Cutting planes from counting electrons and coupling spins: 9 electrons in 8 orbitals of Cr(NH)H₂⁻

Cr(NH)H₂⁻, trigonal planar at the metal. It lies in the yz plane. Bond lengths in Å: Cr–N 1.69; Cr–H5 1.65. We keep 9 electrons in 8 localized ROHF/def2-SVP orbitals of the quartet, and freeze the other 26. Filled in the mean field: 1 = σ(Cr–H5), 2 = πx(Cr–N), 3 = πy(Cr–N). Half filled: 4 = d(Cr), 5 = dxy(Cr), 6 = d′(Cr). Empty: 7 = πx*(Cr–N), 8 = σ*(N–Cr–H5).

H = Σ h_pq E_pq + ½ Σ (pq|rs)(E_pq E_rs − δ_qr E_ps), where E_pq = a_p†a_q + b_p†b_q, and a and b annihilate up and down electrons. Our bounds are for this finite model, defined by these rounded integrals, with h_pq = h_qp, (pq|rs) = (qp|rs) = (rs|pq) and all others zero. Repulsion integrals under 8 were replaced by their mean field. All energies are in millihartree.
h11 = −2602, h22 = −3052, h33 = −3062, h44 = −3766, h55 = −3840, h66 = −3715, h77 = −3593, h88 = −2741, h13 = 104, h14 = 78, h16 = 218, h18 = 210, h27 = −293, h38 = −193, h46 = −3, h48 = −211, h57 = 16, h68 = 4
(11|11) = 533, (11|22) = 208, (11|33) = 214, (11|44) = 328, (11|55) = 342, (11|66) = 343, (11|77) = 309, (11|88) = 343, (22|22) = 522, (22|33) = 477, (22|44) = 352, (22|55) = 346, (22|66) = 344, (22|77) = 406, (22|88) = 323, (33|33) = 521, (33|44) = 345, (33|55) = 347, (33|66) = 351, (33|77) = 387, (33|88) = 333, (44|44) = 768, (44|55) = 743, (44|66) = 688, (44|77) = 659, (44|88) = 463, (55|55) = 817, (55|66) = 725, (55|77) = 657, (55|88) = 476, (66|66) = 744, (66|77) = 628, (66|88) = 471, (77|77) = 643, (77|88) = 443, (88|88) = 388
(16|16) = 12, (18|18) = 63, (23|23) = 22, (27|27) = 101, (28|28) = 8, (37|37) = 8, (38|38) = 56, (45|45) = 25, (46|46) = 33, (47|47) = 16, (48|48) = 23, (56|56) = 27, (57|57) = 26, (58|58) = 14, (67|67) = 27, (68|68) = 10, (78|78) = 13
(11|14) = −12, (11|18) = 90, (11|27) = 47, (11|38) = 31, (11|48) = 16, (11|57) = −8, (22|16) = −19, (22|18) = −29, (22|27) = −79, (22|38) = −49, (22|46) = −9, (22|48) = 15, (33|16) = −21, (33|18) = −29, (33|27) = −64, (33|38) = −58, (33|46) = −8, (33|48) = 17, (44|13) = −30, (44|14) = −21, (44|16) = −41, (44|18) = −67, (44|27) = 142, (44|38) = 92, (44|46) = 9, (44|48) = 64, (55|13) = −32, (55|14) = −22, (55|16) = −48, (55|18) = −68, (55|27) = 144, (55|38) = 100, (55|46) = 26, (55|48) = 62, (55|68) = 11, (66|13) = −32, (66|14) = −22, (66|16) = −47, (66|18) = −65, (66|27) = 129, (66|38) = 96, (66|46) = 8, (66|48) = 57, (77|13) = −25, (77|14) = −17, (77|16) = −35, (77|18) = −60, (77|27) = 98, (77|38) = 59, (77|48) = 53, (88|13) = −17, (88|14) = −14, (88|16) = −20, (88|27) = 50, (88|38) = 37, (88|48) = 34
(13|27) = −12, (13|38) = −10, (14|48) = −8, (16|18) = 11, (16|27) = −8, (18|27) = −14, (18|38) = −11, (18|48) = −9, (25|57) = 10, (26|67) = 8, (27|38) = 62, (27|48) = 15, (38|48) = 11, (45|56) = −9, (48|57) = −8, (58|67) = 8

How far can a lower bound on the energy E of the lowest quartet be raised by linear inequalities that can be derived by hand, with no new matrix conditions? The variational 2-RDM (two-electron reduced density matrix) lower bound, or bootstrap, is a semidefinite program. Its unknowns are the one- and two-body moments (expectation values), and it minimizes ⟨H⟩ under conditions that the true state meets. The moments that it finds, the minimizer, need not be those of any state. They can be taken real, and averaged over spin rotations and the changes of orbitals' signs that leave H unchanged. For an open shell, averaging over rotations makes the program smaller but the bound weaker. We start with the sum rules ⟨N⟩ = 9, ⟨E_pq N⟩ = 9⟨E_pq⟩ and ⟨S²⟩ = 15/4, and with ⟨O†O⟩ ≥ 0 for every O that removes two electrons (the P condition), adds two (Q) or moves one (G). At each step we try several further conditions, and keep the cheapest that gains at least nine tenths as much as the best.

For orbital 1, say, n1 = E11, m1 = 2 − n1, q1 = n1 − 1, S1 is its spin, and z1, s1 and d1 project on zero, single and double occupation. A configuration lists the number of electrons in each orbital. The upper bound comes from a trial state, here the lowest quartet eigenvector, at −15417.204. Its main configurations, with their weights rounded down, are 22211100 88.8%, 21211110 5.0%, 20211120 2.3%, 21111111 2.1%, 21201111 0.26%, 02211102 0.24%. Numbers are computed in floating point unless they are called proved. Proved bounds are rounded outwards. Unproved energies and gains can be off by 1 in their last digit, as we round them so that they add up. Working uses the printed numbers, an expectation value given without working uses the unrounded moments, and a 0 may be a small number rounded.

Step 1. P, Q and G give −15429.440, which leaves a gap of 12.236. We show a few of the moments, rounded, in units of 10⁻³. We mostly pick ones that differ a lot from the trial state's, or that a test below depends on.
moment | meaning | trial state | minimizer
d7 | πx*(Cr–N) doubly occupied | 27 | 46
n7 | electrons in πx*(Cr–N) | 131 | 184
z2 | πx(Cr–N) empty | 27 | 38
m2n7 | holes in πx(Cr–N) times electrons in πx*(Cr–N) | 183 | 248
S2·S5 | spin correlation of πx(Cr–N) and dxy(Cr) | −30 | −65
S4·S7 | spin correlation of d(Cr) and πx*(Cr–N) | 16 | 35
E72 | an electron from πx(Cr–N) to πx*(Cr–N) | 174 | 188
Against the trial state, the minimizer changes the terms of H that move no electrons by +17.93. Among the others, it saves most on moving an electron from πx(Cr–N) to πx*(Cr–N) (−9.99), then a pair from πx(Cr–N) to πx*(Cr–N) (−4.86).

To find the numbered tests, we scan thousands of simple inequalities at the minimizer, and pick a few that it breaks, favouring short ones with a large estimated gain. For contrast, we sometimes add one that it meets.

(1) Let T = S2 + S5 + S8, the spin of πx(Cr–N), dxy(Cr) and σ*(N–Cr–H5), and X = s5 − s2 − s8. If just 5 is singly occupied, X = 1 and a spin is left over, so T² ≥ ¾. Otherwise X ≤ 0. So T² ≥ ¾X.
⟨T² − ¾X⟩ = ⟨(3/2) s2 + (3/2) s8 + 2 S2·S5 + 2 S2·S8 + 2 S5·S8⟩ = (3/2)(74) + (3/2)(29) + 2(−65) + 2(−1) + 2(3) = 28.5, so it holds. The trial state gives 104.

(2) The spin of d(Cr) can couple to πx*(Cr–N) only while that holds one electron, and S4·S7 is −¾ in a singlet and ¼ in a triplet. So S4·S7 ≤ ¼ s7.
⟨¼ s7 − S4·S7⟩ = ¼(93) − 35 = −11.75, which is impossible. The trial state gives 3.7. Mixing in 11.75/15.45 ≈ 76% of the trial state would repair it, so alone it can close at most that much of the gap.

(3) The spin of πx(Cr–N) can't pair fully with dxy(Cr), d′(Cr) and πx*(Cr–N) at once. They have spin j ≤ 3/2, and its product with a spin ½ is at least −(j + 1)/2. So S2·(S5 + S6 + S7) ≥ −(5/4) s2.
⟨(5/4) s2 + S2·S5 + S2·S6 + S2·S7⟩ = (5/4)(74) + (−65) + (−31) + (−40) = −43.5, which is impossible. The trial state gives 8. So alone it can close at most 43.5/51.5 ≈ 84% of the gap.

(4) X = n7 − m2, the electrons in πx(Cr–N) and πx*(Cr–N) less 2, takes integer values, so X² ≥ X.
⟨X⟩ = ⟨n7 − m2⟩ = 184 − 151 = 33
⟨X²⟩ = ⟨m2 + n7 + 2 z2 + 2 d7 − 2 m2n7⟩ = 151 + 184 + 2(38) + 2(46) − 2(248) = 7
⟨½X(X − 1)⟩ = ½(7) − ½(33) = −13, which is impossible. The trial state gives 0.1.

A condition's cost is its number of Lagrange multipliers: one for an equation or inequality, and r(r + 1)/2 for each spin block with r rows, which makes 6304 for P, Q and G. Its gain is the rise in the bound when we add it and solve again.
condition | cost | gain
(2) alone | 1 | 0.187
(3) alone | 1 | 0.325
(4) alone | 1 | 0.279
(2), (3) and (4) | 3 | 0.804
(4) for every choice of orbitals | 28 | 0.290
(2) for every choice of orbitals | 56 | 0.320
(1) for every choice of orbitals | 168 | 0.001
We keep (2), (3) and (4), and the gap falls to 11.432.

Step 2. The unit is now 10⁻⁴.
moment | meaning | trial state | minimizer
d7 | πx*(Cr–N) doubly occupied | 266 | 548
m2q4 | holes in πx(Cr–N) times excess electrons in d(Cr) | −33 | −231
n7n8 | electrons in πx*(Cr–N) times electrons in σ*(N–Cr–H5) | 329 | 626
S6·S7 | spin correlation of d′(Cr) and πx*(Cr–N) | 164 | 319
E72 | an electron from πx(Cr–N) to πx*(Cr–N) | 1742 | 1850

(5) An odd number of electrons in σ(Cr–H5), πy(Cr–N), πx*(Cr–N) and σ*(N–Cr–H5) leaves a net spin. With Y = m1 + m3 + n7 − n8 − 1 and T = S1 − S3 + S7 − S8, Y + 2Tz is odd, so its square is at least 1, and averaging over rotations gives 3Y² + 4T² ≥ 3.
⟨Y²⟩ = ⟨1 − m1 − m3 − n7 + 3 n8 + 2 z1 + 2 z3 + 2 d7 + 2 d8 + 2 m1m3 + 2 m1n7 − 2 m1n8 + 2 m3n7 − 2 m3n8 − 2 n7n8⟩ = 10000 − 176 − 403 − 1657 + 3(533) + 2(56) + 2(37) + 2(548) + 2(115) + 2(72) + 2(72) − 2(312) + 2(334) − 2(464) − 2(626) = 9027
⟨T²⟩ = ⟨¾ s1 + ¾ s3 + ¾ s7 + ¾ s8 − 2 S1·S3 + 2 S1·S7 − 2 S1·S8 − 2 S3·S7 + 2 S3·S8 − 2 S7·S8⟩ = ¾(65) + ¾(330) + ¾(561) + ¾(302) − 2(−1) + 2(2) − 2(−3) − 2(−4) + 2(−193) − 2(28) = 521.5
⟨3Y² + 4T² − 3⟩ = 3(9027) + 4(521.5) − 30000 = −833, which is impossible. The trial state gives 616. So alone it can close at most 833/1449 ≈ 57% of the gap.

(6) The spin of d′(Cr) can couple to πx*(Cr–N) only while that holds one electron. So S6·S7 ≤ ¼ s7.
⟨¼ s7 − S6·S7⟩ = ¼(561) − 319 ≈ −179, which is impossible. The trial state gives 30. So alone it can close at most 179/209 ≈ 86% of the gap.

(7) An orbital that is empty or doubly occupied acts as a spin ½ (Anderson's pseudospin), which adding a pair flips. W = ¼[(n2 − 1)(n4 − 1) + (E24² + E42²)] is a product of the pseudospins of πx(Cr–N) and d(Cr). It is ¼ or −¾ if neither is singly occupied, and otherwise 0. So W ≤ ¼(1 − s4).
⟨¼(1 − s4) − W⟩ = ⟨¼ − ¼ q4 − ¼ s4 + ¼ m2q4 − ½ E42²⟩ = 2500 − ¼(−62) − ¼(9844) + ¼(−231) − ½(96) ≈ −51, which is impossible. The trial state gives 16.5. So alone it can close at most 51/67.5 ≈ 76% of the gap.

A triangle inequality says that the probabilities of an occupation pattern on three spin orbitals and of its opposite have a nonnegative sum.
condition | cost | gain
(5) alone | 1 | 0.128
(6) alone | 1 | 0.641
(7) alone | 1 | 0.060
(6) for every choice of orbitals | 56 | 0.802
(7) for every choice of orbitals | 56 | 0.083
(1) for every choice of orbitals | 168 | 0.000
all triangle inequalities | 1120 | 0.211
We keep (6) for every choice of orbitals, and the gap falls to 10.630.

Step 3.
moment | meaning | trial state | minimizer
n7 | electrons in πx*(Cr–N) | 1306 | 1706
m2n8 | holes in πx(Cr–N) times electrons in σ*(N–Cr–H5) | 326 | 590
m2q5 | holes in πx(Cr–N) times excess electrons in dxy(Cr) | 0 | −161
S4·S8 | spin correlation of d(Cr) and σ*(N–Cr–H5) | 3 | −71
E72 | an electron from πx(Cr–N) to πx*(Cr–N) | 1742 | 1677

(8) An odd number of electrons in σ(Cr–H5), πx(Cr–N), πy(Cr–N) and σ*(N–Cr–H5) leaves a net spin. With Y = m1 + m2 + m3 − n8 − 1 and T = S1 + S2 − S3 − S8, Y + 2Tz is odd, so 3Y² + 4T² ≥ 3.
⟨Y²⟩ = ⟨1 − m1 − m2 − m3 + 3 n8 + 2 z1 + 2 z2 + 2 z3 + 2 d8 + 2 m1m2 + 2 m1m3 − 2 m1n8 + 2 m2m3 − 2 m2n8 − 2 m3n8⟩ = 10000 − 176 − 1512 − 420 + 3(538) + 2(56) + 2(342) + 2(39) + 2(118) + 2(70) + 2(71) − 2(311) + 2(307) − 2(590) − 2(474) = 8762
⟨T²⟩ = ⟨¾ s1 + ¾ s2 + ¾ s3 + ¾ s8 + 2 S1·S2 − 2 S1·S3 − 2 S1·S8 − 2 S2·S3 − 2 S2·S8 + 2 S3·S8⟩ = ¾(64) + ¾(827) + ¾(343) + ¾(302) + 2(−1) − 2(−1) − 2(−3) − 2(11) − 2(1) + 2(−195) = 744
⟨3Y² + 4T² − 3⟩ = 3(8762) + 4(744) − 30000 = −738, which is impossible. The trial state gives 704. So alone it can close at most 738/1442 ≈ 51% of the gap.

(9) W = ¼[(n2 − 1)(n5 − 1) − (E25² + E52²)] is a product of the pseudospins of πx(Cr–N) and dxy(Cr). It is ¼ or −¾ if neither is singly occupied, and otherwise 0. So W ≤ ¼(1 − s5).
⟨¼(1 − s5) − W⟩ = ⟨¼ − ¼ q5 − ¼ s5 + ¼ m2q5 + ½ E52²⟩ = 2500 − ¼(−23) − ¼(9949) + ¼(−161) + ½(−32) ≈ −38, which is impossible. The trial state gives 2.2.

condition | cost | gain
(8) alone | 1 | 0.097
(9) alone | 1 | 0.023
(5) alone | 1 | 0.096
(8) and (9) | 2 | 0.115
(9) for every choice of orbitals | 56 | 0.027
all triangle inequalities | 1120 | 0.152
We keep all triangle inequalities, and the gap falls to 10.478.

Step 4.
moment | meaning | trial state | minimizer
n7 | electrons in πx*(Cr–N) | 1306 | 1743
m1n8 | holes in σ(Cr–H5) times electrons in σ*(N–Cr–H5) | 130 | 304
m2n8 | holes in πx(Cr–N) times electrons in σ*(N–Cr–H5) | 326 | 588
S4·S8 | spin correlation of d(Cr) and σ*(N–Cr–H5) | 3 | −74
E72 | an electron from πx(Cr–N) to πx*(Cr–N) | 1742 | 1701
Against the trial state, the minimizer changes the terms of H that move no electrons by +15.50. Among the others, it saves most on moving an electron from πx(Cr–N) to πx*(Cr–N) (−8.06), then two electrons from πx(Cr–N) and πy(Cr–N) to πx*(Cr–N) and σ*(N–Cr–H5) (−2.83), then a pair from πx(Cr–N) to πx*(Cr–N) (−2.44).

(10) An odd number of electrons in σ(Cr–H5), πx(Cr–N), πy(Cr–N) and σ*(N–Cr–H5) leaves a net spin. With Y = m1 + m2 + m3 − n8 − 1 and T = S1 − S2 + S3 + S8, Y + 2Tz is odd, so 3Y² + 4T² ≥ 3.
⟨Y²⟩ = ⟨1 − m1 − m2 − m3 + 3 n8 + 2 z1 + 2 z2 + 2 z3 + 2 d8 + 2 m1m2 + 2 m1m3 − 2 m1n8 + 2 m2m3 − 2 m2n8 − 2 m3n8⟩ = 10000 − 173 − 1521 − 414 + 3(540) + 2(54) + 2(344) + 2(38) + 2(116) + 2(71) + 2(67) − 2(304) + 2(306) − 2(588) − 2(467) = 8786
⟨T²⟩ = ⟨¾ s1 + ¾ s2 + ¾ s3 + ¾ s8 − 2 S1·S2 + 2 S1·S3 + 2 S1·S8 − 2 S2·S3 − 2 S2·S8 + 2 S3·S8⟩ = ¾(66) + ¾(832) + ¾(337) + ¾(309) − 2(−1) + 2(−2) + 2(−4) − 2(11) − 2(1) + 2(−197) = 730
⟨3Y² + 4T² − 3⟩ = 3(8786) + 4(730) − 30000 = −722, which is impossible. The trial state gives 559. So alone it can close at most 722/1281 ≈ 56% of the gap.

condition | cost | gain
(10) alone | 1 | 0.109
(8) alone | 1 | 0.081
(8) and (9) | 2 | 0.081
We keep (10) alone, and the gap falls to 10.369.

One more scan finds no promising inequality that differs much from the earlier tests, so we stop.

Erdahl's T1 condition is ⟨O†O + OO†⟩ ≥ 0 for any sum O of products of three annihilators. The three-body terms cancel. T2 is like T1, but for products of a creator followed by two annihilators. T2′ extends T2 by letting each of its two squares add its own single annihilators, on any of the same orbitals, to O.
These four additions cost 1180, and close 15% of the gap. Leaving out each addition in turn would lose 0.799, 0.778, 0.131 and 0.109. For comparison, P, Q and G would leave 4.969 with all of T1 at a cost of 15792, or 0.991 with all of T2′ at a cost of 164856. On top of all of T2′, our inequalities would add next to nothing.

For the member of the multiplet with Sz = S, which S₊ annihilates, instead of the average over rotations, P, Q and G alone would cost 18200 and leave an energy gap of 2.237.

For the conditions that we kept, the Lagrange multipliers write H as a constant plus terms with nonnegative expectation values (a sum-of-squares certificate, too long to print). Rounding them and the trial state, checking in exact arithmetic and rounding the result outwards proves −15427.573 ≤ E ≤ −15417.203.
Evaluating the certificate in the trial state shows where the remaining gap is, rounded so as to add up: 1.030 in P, 1.037 in Q, 7.661 in G, 0.123 in (2), (3) and (4), 0.298 in (6) for every choice of orbitals, 0.060 in all triangle inequalities and 0.160 in (10).